Ground-state bootstrap of a double well coupled to three harmonic modes

On the whole of ℝ⁴, with ħ = 1, H = ½(p_x² + p_y² + p_z² + p_w²) + V and
  V = (x² − 1)² + 0.5y² + 0.5x²y² + z² + 0.5x²z² + 2(w − x²/2)².
Bound the ground energy E₀ on both sides.

Bounds, including derived ones, are rounded outwards (lower ones down, upper ones up). Widths, growth factors and percentages come from the printed numbers, and keep two significant digits.

Expanded, V = 1.5x⁴ + 0.5x²y² + 0.5x²z² − 2x²w − 2x² + 0.5y² + z² + 2w² + 1. The ground state is invariant under z → −z, y → −y and x → −x. The partial derivatives of V are
  V_x = 6x³ + xy² + xz² − 4xw − 4x
  V_y = x²y + y
  V_z = x²z + 2z
  V_w = −2x² + 4w
Stationarity, ⟨[H, O]⟩ = 0, gives
  O = xp_x: ⟨p_x²⟩ = 6⟨x⁴⟩ + ⟨x²y²⟩ + ⟨x²z²⟩ − 4⟨x²w⟩ − 4⟨x²⟩
  O = yp_y: ⟨p_y²⟩ = ⟨x²y²⟩ + ⟨y²⟩
  O = zp_z: ⟨p_z²⟩ = ⟨x²z²⟩ + 2⟨z²⟩
  O = wp_w: ⟨p_w²⟩ = −2⟨x²w⟩ + 4⟨w²⟩
  O = p_w: −2⟨x²⟩ + 4⟨w⟩ = 0
So E₀ = ⟨ε⟩, with ε = 4.5x⁴ + 1.5x²y² + 1.5x²z² − 5x²w − 4x² + y² + 2z² + 4w² + 1.

Every state has ⟨O†O⟩ ≥ 0, and the ground state also has ⟨O†[H, O]⟩ ≥ 0, as O cannot lower its energy. For O = ∂_x + W, with a polynomial W, these are ⟨P⟩ ≥ 0 and ⟨N⟩ ≥ 0, where
  P = xV_x + W² − W_x, N = ½V_xx − 2WV_x + 0.5|∇W|², and likewise in the other variables.

From below:
  O = ∂_x + 0.5x: P₁ = 6x⁴ + x²y² + x²z² − 4x²w − 3.75x² − 0.5
  O = ∂_y + y: P₂ = x²y² + 2y² − 1
  O = ∂_z + 1.4z: P₃ = x²z² + 3.96z² − 1.4
  O = ∂_w + 2w − x²: P₄ = x⁴ − 6x²w + 8w² − 2
  ε − 0.5P₁ − 0.5P₂ − 0.5P₃ − 0.5P₄ = x⁴ + 0.5x²y² + 0.5x²z² − 2.125x² + 0.02z² + 3.45
This equals 2.3 + 0.5x²y² + 0.02z² + 0.5x²z² + vᵀGv, where the positive pivots of G's Gaussian elimination show that it is a sum of squares:
  v = (x², 1), G = [1, −1.0625; −1.0625, 1.15], pivots ≈ 1.0, 0.021
Hence E₀ ≥ 2.3.

From above:
  O = ∂_x + 4.3x: N₅ = −51.6x⁴ − 8.6x²y² − 8.6x²z² + 34.4x²w + 43.4x² + 0.5y² + 0.5z² − 2w + 7.245
  O = ∂_y + 1.5y: N₆ = −3x²y² + 0.5x² − 3y² + 1.625
  O = ∂_z + 1.8z: N₇ = −3.6x²z² + 0.5x² − 7.2z² + 2.62
  O = ∂_w + 2w: N₈ = 8x²w − 16w² + 4
  −ε − 0.0875N₅ − 0.349N₆ − 0.284N₇ − 0.251N₈ − 0.041V_w = 0.015x⁴ + 0.2995x²y² + 0.2749x²z² − 0.018x²w − 0.032x² + 0.00325y² + 0.00105z² + 0.016w² + 0.011w − 3.9491425
This equals −3.99 + 0.00325y² + 0.2995x²y² + 0.00105z² + 0.2749x²z² + vᵀGv:
  v = (w, x², 1), G = [0.016, −0.009, 0.0055; −0.009, 0.015, −0.016; 0.0055, −0.016, 0.0408575], pivots ≈ 0.016, 0.0099, 0.022
Hence E₀ ≤ 3.99.

Give weight 1 to x, y and z and weight 2 to w and each momentum. Both conditions, for all O up to a total weight, and stationarity, for products of two such O, form a semidefinite program in the moments. Its least and greatest ⟨H⟩ bound E₀, and its duals are checked exactly. The width between the bounds is relative to the zero-point energy, E₀ − min V ≈ 3.37.

constraints | free moments | lower | upper | width | seconds
⟨V⟩ with position moments only | 14 | 0 | none | — | 0.09
weight 2, without ⟨O†[H, O]⟩ ≥ 0 | 13 | 2.32 | none | — | 0.09
weight 2 (15 operators) | 13 | 2.32 | 3.96 | 0.49 | 0.2
weight 3 (40 operators) | 41 | 3.346 | 3.57 | 0.066 | 0.4
weight 4 (100 operators) | 96 | 3.36562 | 3.36652 | 2.7×10⁻⁴ | 2
weight 5 (216 operators) | 229 | 3.3657401 | 3.36574635 | 1.9×10⁻⁶ | 47

Trial states give E₀ ≤ 3.419 (Hartree product) and E₀ ≤ 3.3657468 (20 oscillator states a variable). The bootstrap's upper bound passes the first at weight 4.

With constraints left out at weight 4, each bound's distance from the opposite end of the best interval, [3.3657401, 3.36574635], grows by the factor in brackets:

restriction | lower | upper
momenta appear in no product | 3.336 (×240) | 3.78 (×530)
no O above weight 2 mixes variables | 3.329 (×290) | 3.55 (×240)
no O above weight 2 mixes three variables | 3.36562 (×1.0) | 3.36661 (×1.1)
⟨O†[H, O]⟩ ≥ 0 only to weight 3, stationarity kept | 3.3600 (×45) | 3.57 (×260)
no O of weight 4 acts on y | 3.36505 (×5.5) | 3.379 (×17)

The same constraints bound other means. The further columns are uncertified.

mean of | certified at weight 4 | a loose optimum at weight 2, without ⟨O†[H, O]⟩ ≥ 0 | Hartree product state
w | [0.22396, 0.22428] | 0.53 | 0.21
x² | [0.44792, 0.44855] | 1.06 | 0.41
y² | [0.42180, 0.42194] | 0.50 | 0.42
z² | [0.32159, 0.32165] | 0.35 | 0.32
w² | [0.31906, 0.31922] | 0.53 | 0.29
x²y² | [0.17386, 0.17413] | 0 within 10⁻⁴ | 0.17
z²w² | [0.10105, 0.10110] | not fixed | 0.094
y²w² | [0.13155, 0.13161] | not fixed | 0.12
x⁴ | [0.47120, 0.47205] | 1.12 | 0.40

The covariance of x² and y² is in [−0.01541, −0.01480], so they are anticorrelated. A Gaussian with variances 0.34, 0.43, 0.33 and 0.25, centred at (0, 0, 0, 0.17), gives E₀ ≤ 3.494, above the best upper bound by 3.8% of the zero-point energy. The harmonic approximation min V + ½Σω, with min V ≈ 0 and ω ≈ 1.41, 1.53, 1.73, 3.70, gives 4.185, which is provably too high.